24 + 2 + 2 unequal charges on the sphere S² with the Riesz repulsion 1/r²

28 classical particles lie on the unit sphere in ℝ³: 24 of kind A with charge q = 1, 2 of kind B with charge q = 2 and 2 of kind C with charge q = 4. A pair at chord distance r has the energy qq′ times 1/r². Enclose the lowest total energy E₀.

Bounds are rounded outwards (lower ones down, upper ones up). Unless stated otherwise, gaps come from the printed bounds, and shares of the gap are rounded so that they add up.

With t = x·y = 1 − r²/2, two unit charges have f(t) = 1/(2 − 2t). The zonal polynomials of S² are P₁ = t, P₂ = (3t² − 1)/2, P₃ = (5t³ − 3t)/2, P₄ = (35t⁴ − 30t² + 3)/8, … By the addition theorem, Σ_ij z_i z_j P_k(t_ij) ≥ 0 for any weights z.

First take z = q. Then any h = Σ c_k P_k ≤ f with c₁, c₂, … ≥ 0 gives E₀ ≥ [1296c₀ − 64h(1)]/2, as Σq = 36 and Σq² = 64. That is the Delsarte–Yudin problem for M = 81/4 ≈ 20.25 equal particles. If their low multipoles vanished, a particle's partners would have Σ t^j = M⟨t^j⟩ − 1, with the uniform average ⟨t^j⟩, that is −1, 5.75, −1, 3.05, −1, 1.8929, … The best h of degree m touches f at the nodes t of their Gauss or Radau rule, with weights w, and proves 32 Σ w f. The table skips some m, and uses the unrounded t and w.
m | t (w) | f(t) | lower bound
1 | −0.052 (19.25) | 0.4753 | 292
2 | −1 (4.77), 0.260 (14.48) | 0.2500, 0.6759 | 351
3 | −0.606 (9.46), 0.483 (9.79) | 0.3114, 0.9664 | 397.1
4 | −1 (2.07), −0.346 (9.59), 0.578 (7.59) | 0.2500, 0.3714, 1.184 | 418.2
5 | −4/5 (5), −0.105 (8.2), 0.638 (6.05) | 0.2778, 0.4527, 1.381 | 430.4
7 | −0.978 (1.25), −0.634 (5.45), 0.012 (7.11), 0.659 (5.44) | 0.2528, 0.3059, 0.5062, 1.466 | 434.0

A single h touches f at the same t for all pairs, whatever their charges. Instead give pairs of the kinds a and b their own h_ab = c_ab + Σ G_k[a, b] P_k ≤ f. If the matrices G_k are positive semidefinite, each multipole term T_k = ½ Σ_ij q_i q_j G_k[a_i, a_j] P_k(t_ij) is nonnegative, and E is a constant plus Σ_pairs qq′(f − h_ab) + Σ T_k. A certificate of degree 3, checked in interval arithmetic, is
h_AA = 0.7485 + 1.01 P₁ + 0.704 P₂ + 0.392 P₃
h_AB = 0.7422 + 0.946 P₁ + 0.628 P₂ + 0.313 P₃
h_AC = 0.7221 + 0.845 P₁ + 0.512 P₂ + 0.213 P₃
h_BB = 0.7315 + 0.888 P₁ + 0.562 P₂ + 0.25 P₃
h_BC = 0.7075 + 0.792 P₁ + 0.457 P₂ + 0.17 P₃
h_CC = 0.6797 + 0.708 P₁ + 0.373 P₂ + 0.116 P₃
The G_k pass an exact positivity test, with determinants 1.8×10⁻⁶, 7.5×10⁻⁷, 6.0×10⁻⁹. The constant is qq′c_ab for each pair, less ½q² Σ_k G_k[a, a] for each particle:
E₀ ≥ 276 × 0.7485 + 96 × 0.7422 + 192 × 0.7221 + 4 × 0.7315 + 32 × 0.7075 + 16 × 0.6797 − 12 × 2.106 − 4 × 1.7 − 16 × 1.197 = 401.6976.

Semidefinite programs give the best certificates. The middle columns are the dual optimum's nearest shell with at least 0.05 partners, as t (partners), and are uncertified.
degree | A around A | A around B | A around C | B around B | B around C | C around C | lower bound | seconds
1 | −0.009 (23) | −0.038 (24) | −0.095 (24) | −0.067 (1) | −0.126 (2) | −0.188 (1) | 293 | 0.06
2 | 0.317 (17.23) | 0.278 (19.53) | 0.199 (17.54) | 0.236 (0.09) | 0.153 (1.44) | 0.06 (1) | 353 | 0.09
3 | 0.55 (11.7) | 0.502 (11.43) | 0.403 (12.84) | 0.449 (1) | 0.342 (1.05) | 0.219 (0.39) | 401.8 | 0.1
6 | 0.761 (5.57) | 0.69 (5.9) | 0.547 (9.3) | 0.605 (1) | 0.434 (0.52) | −0.89 (1) | 451.54 | 0.2
9 | 0.786 (4.29) | 0.719 (6.56) | 0.624 (7.17) | 0.095 (1) | −0.017 (0.92) | −0.636 (0.94) | 458.25 | 0.4
15 | 0.787 (4.24) | 0.719 (6.53) | 0.625 (7.12) | 0.108 (1) | −0.062 (1.3) | −0.614 (0.44) | 458.37 | 0.7
24 | 0.787 (4.24) | 0.719 (6.53) | 0.625 (7.1) | 0.105 (1) | −0.063 (1.3) | −0.616 (0.46) | 458.38 | 1.5

The best of 800 numerical descents (point group C2) has its nearest pairs in these ranges (up to four in a row).
pairs | t (partners) | energy of all such pairs
A around A | 0.82 to 0.66 (4.58), 0.58 to 0.51 (0.5), 0.44 to 0.1 (6), 0.04 to −0.54 (6.75) | 238.999
A around B | 0.73 to 0.71 (4), 0.3 (1), 0.24 to 0.17 (3), 0.1 (1) | 60.774
A around C | 0.66 to 0.59 (6), 0.22 to 0.01 (7), −0.18 (1), −0.24 (1) | 125.984
B around B | 0.65 (1) | 5.724
B around C | 0.51 (1), −0.05 (1) | 23.802
C around C | −0.87 (1) | 4.270
So 458.38 ≤ E₀ ≤ 459.56. Relative to the upper bound, the gap is 5.6% with a single h of degree 7, and with matrices 36% at degree 1, 23% at 2, 13% at 3, 1.7% at 6, 0.29% at 9, 0.26% at 15 and 0.26% at 24.

From unrounded values, the last gap comes from f − h on AA pairs (33%), f − h on BC pairs (14%), T₉ (9%), T₁ (6%) and other terms, each no larger (38% in all). In the degree-24 certificate, the top eigenvectors of G₁, G₂, …, times the charges, weight a C 2.94, 2.43, 1.87, 1.26, 0.62, −0.04, −0.72, −1.44 times as much as an A, against the charge ratio 4.